Gap of a frustration-free condensate with 3 modes

N bosons with annihilators a, b, c have the Hamiltonian H/N, where H = B₁†B₁ + B₂†B₂ + B₃†B₃ and
B₁ = a² − bc
B₂ = b² − bc
B₃ = b² − c²
Bound the least nonzero level Δ as N → ∞.

All bounds are rounded outwards (lower ones down, upper ones up). The percentage width comes from the printed bounds.

H is a sum of positive terms hᵢⱼ, one for each pair of particles. On monomials in the creation operators it acts by differentiation, and is an integer matrix. Two particles: H = [[2,0,−1,0], [0,4,−1,−2], [−2,−2,2,0], [0,−2,0,2]] on a²,b²,bc,c²; and H = 0 on any other pair. So a pair term has norm at most 5.71.

Upper bounds. A condensate φ on which every B vanishes has zero energy. Move one boson to an eigenvector of the weighted sum of ∇B∇Bᵀ/|φ|². That state is an eigenstate of H/N up to an error of order 1/√N, so each nonzero eigenvalue x is at least Δ. For example, by amplitudes a:b:c,
1:1:1 has [[4,−2,−2], [−2,6,−4], [−2,−4,6]]/3, x(x − 2)(3x − 10) = 0, so Δ ≤ 2.

Lower bounds. H² sums products of pair terms that coincide (≥ 0), share one particle (T) or are disjoint (R ≥ 0). If T + tR ≥ κH for n particles and some fixed t, averaging over the n-subsets of N particles gives T + tR(n − 3)/(N − 3) ≥ κH(N − 2)/(n − 2). For large N the left side is at most H², so Δ ≥ κ/(n − 2). For n = 3, κ is the least generalized eigenvalue away from the zero mode. On the classes of connected states on which H acts:
a³,ab²,abc,ac²: H = [[6,0,−1,0], [0,4,−1,−2], [−6,−2,2,0], [0,−2,0,2]], T = [[24,0,−4,0], [0,0,0,0], [−24,0,4,0], [0,0,0,0]], κ²(κ − 4) = 0, κ = 0
a²b,a²c,b³,b²c,bc²,c³: H = [[2,0,0,−2,0,0], [0,2,0,0,−2,0], [0,0,12,−2,−2,0], [−2,0,−6,8,−2,−6], [0,−2,−6,−2,6,0], [0,0,0,−2,0,6]], T = [[2,0,6,−12,4,12], [0,2,12,2,−8,0], [2,4,102,−24,−20,12], [−12,2,−72,58,−8,−48], [4,−8,−60,−8,32,0], [4,0,12,−16,0,24]], (κ − 6)(3κ⁴ − 36κ³ + 68κ² + 56κ − 32) = 0, κ = −0.8945
That proves nothing.
For n = 4, t = 1, κ is the least generalized eigenvalue away from the zero mode. On the classes of connected states on which H acts:
the 9 states connected to a⁴: κ = 1.044
a³b,a³c,ab³,ab²c,abc²,ac³: H = [[6,0,0,−2,0,0], [0,6,0,0,−2,0], [0,0,12,−2,−2,0], [−6,0,−6,8,−2,−6], [0,−6,−6,−2,6,0], [0,0,0,−2,0,6]], T + R = [[30,0,6,−20,4,12], [0,30,12,2,−16,0], [6,12,102,−24,−20,12], [−60,6,−72,66,−8,−48], [12,−48,−60,−8,40,0], [12,0,12,−16,0,24]], 3κ⁵ − 78κ⁴ + 740κ³ − 3144κ² + 5888κ − 3840 = 0, κ = 1.419
So Δ ≥ 0.522.

Lower bounds on Δ as n grows. Knabe's version uses only the n-particle gap ε and the pair term's norm, and the other columns are κ/(n − 2):
n | largest matrix | gap ε of H ≥ | Knabe (ε − 5.71)/(n − 2) | t = 0 | t = 1 | t = 100 | seconds
3 | 6 | 1.327 | none | fails (≈ −0.89) | fails (≈ −0.89) | fails (≈ −0.89) | 0.01
4 | 9 | 2.689 | none | fails (≈ −0.25) | 0.522 | 0.709 | 0.02
5 | 12 | 4.867 | none | 0.466 | 1.10 | 1.84 | 0.02
7 | 20 | 10.36 | 0.93 | 0.728 | 1.48 | 1.977 | 0.03
10 | 36 | 16.98 | 1.40 | 0.848 | 1.74 | 1.9964 | 0.04
15 | 72 | 27.17 | 1.65 | 0.921 | 1.85 | 1.9983 | 0.06
25 | 182 | 47.22 | 1.80 | 0.956 | 1.922 | 1.99908 | 0.2

So 1.99908 ≤ Δ ≤ 2, a width of 0.046% of the upper bound. A worst state (uncertified) at n = 25, t = 100 has mean composition 34:33:33%, against 33:33:33% (100% in all before rounding) for the best condensate above.